Three proposed lower bounds for masses 3, 1 and 1 and charges −1, −1 and 8

In the 3D continuum (ħ = 1), three particles with masses 3, 1 and 1 and charges −1, −1 and 8 have
H = p₁²/6 + p₂²/2 + p₃²/2 + 1/r₁₂ − 8/r₁₃ − 8/r₂₃.
E is the bottom of the spectrum at zero total momentum, with no exchange symmetry imposed.
Test these claims.
(a) With reduced masses the bare state is exp(−6r₁₃ − 4r₂₃), where ⟨r₁₂⟩ = 0.463. Bazley's projection gives E ≥ −40 + min(1/0.463, 12).
(b) Particle 1 has at least −24, and screens particle 2's attraction from 8 to 7, so E ≥ −24 − (1/2)·7²/2.
(c) With reduced masses 3/4 and 1/2, the cross term p₁·p₂ vanishes for s orbitals and the repulsion is positive, so E ≥ −24 − 16.

Final and intermediate bounds are rounded outwards (lower ones down, upper ones up), with their coefficients rounded in the safe direction and the masses around a fixed centre up. The gap comes from the printed bounds.

1. A trial state. Any state's mean energy bounds E from above. Put r₁₂ = x + y, r₁₃ = x + z, r₂₃ = y + z, with volume r₁₂r₁₃r₂₃ dx dy dz. For the weight exp(−αx − βy − γz), let Π = αβγ. In units of 1/Π³, the overlap (the integral of 1) is 2(α + β + γ)(αβ + αγ + βγ) − 4Π, and the integral of 1/r₁₂ is 2α²β² + (α + β + γ)Π. By parts, ψ = e^(−F) has ⟨p²⟩ = ⟨∇²F⟩/2. Take ψ = exp(−2r₁₂ − 13r₁₃/2 − 7r₂₃/2).
ψ² has (α, β, γ) = (17, 11, 20), Π = 3740 and overlap 2·48·747 − 4·3740 = 56752. 1/r₁₂ gives 2·187² + 179520 = 249458, 1/r₁₃ gives 2·340² + 179520 = 410720 and 1/r₂₃ gives 2·220² + 179520 = 276320.
Then p₁² gives 2·249458 + (13/2)·410720 = 3168596, p₂² gives 2·249458 + (7/2)·276320 = 1466036 and p₃² gives (13/2)·410720 + (7/2)·276320 = 3636800. The kinetic energy is (1/6)·3168596 + (1/2)·1466036 + (1/2)·3636800 = 9238552/3 and the net attraction is −249458 + 8·410720 + 8·276320 = 5246862.
Multiplying the exponents by λ gives ⟨H⟩ ≤ 54.2628λ² − 92.4524λ. At λ ≈ 0.8519, E ≤ −92.4524²/(4·54.2628) ≤ −39.379.

2. A bound that holds. Since p₃² = (p₁ + p₂)² = 0.23p₁² − 23p₂²/77 + (100/77)(0.77p₁ + p₂)², the kinetic energy is at least that of masses 1.78 and 1.43 around a fixed centre. Without 1/r₁₂ the ground state is exp(−14.24r₁₃ − 11.44r₂₃), at −56.96 − 45.76 = −102.72, and the next level is 34.32 higher. The bare ground state has ⟨r₁₂⟩ = 3/28.48 + 3/22.88 − (3·14.24² + 7·14.24·11.44 + 3·11.44²)/(2·25.68³) ≤ 0.1733, so by Cauchy–Schwarz 1/r₁₂ is at least 1/0.1733 times its projector. That lifts this one state and leaves the next level where it is.
E ≥ −102.72 + min(1/0.1733, 34.32) ≥ −96.950.

3. The claims.
(a) comes to −37.841 (rounded down), and is false: the trial state lies at least 1.538 below it. That state isn't an eigenfunction without repulsion. The term p₁·p₂ takes both signs, and a correlated state can make it negative.
(b) comes to −36.25, and is false: the trial state lies at least 3.129 below it. By Newton's theorem 1/r₂₃ is the most that a spherical cloud can repel, so this is an upper bound.
(c) comes to −40, which the bounds here don't decide. The argument fails. The term p₁·p₂ takes both signs, and a correlated state can make it negative.

Result: −96.950 ≤ E ≤ −39.379. The gap is 146% of the trial state's total binding, 39.379.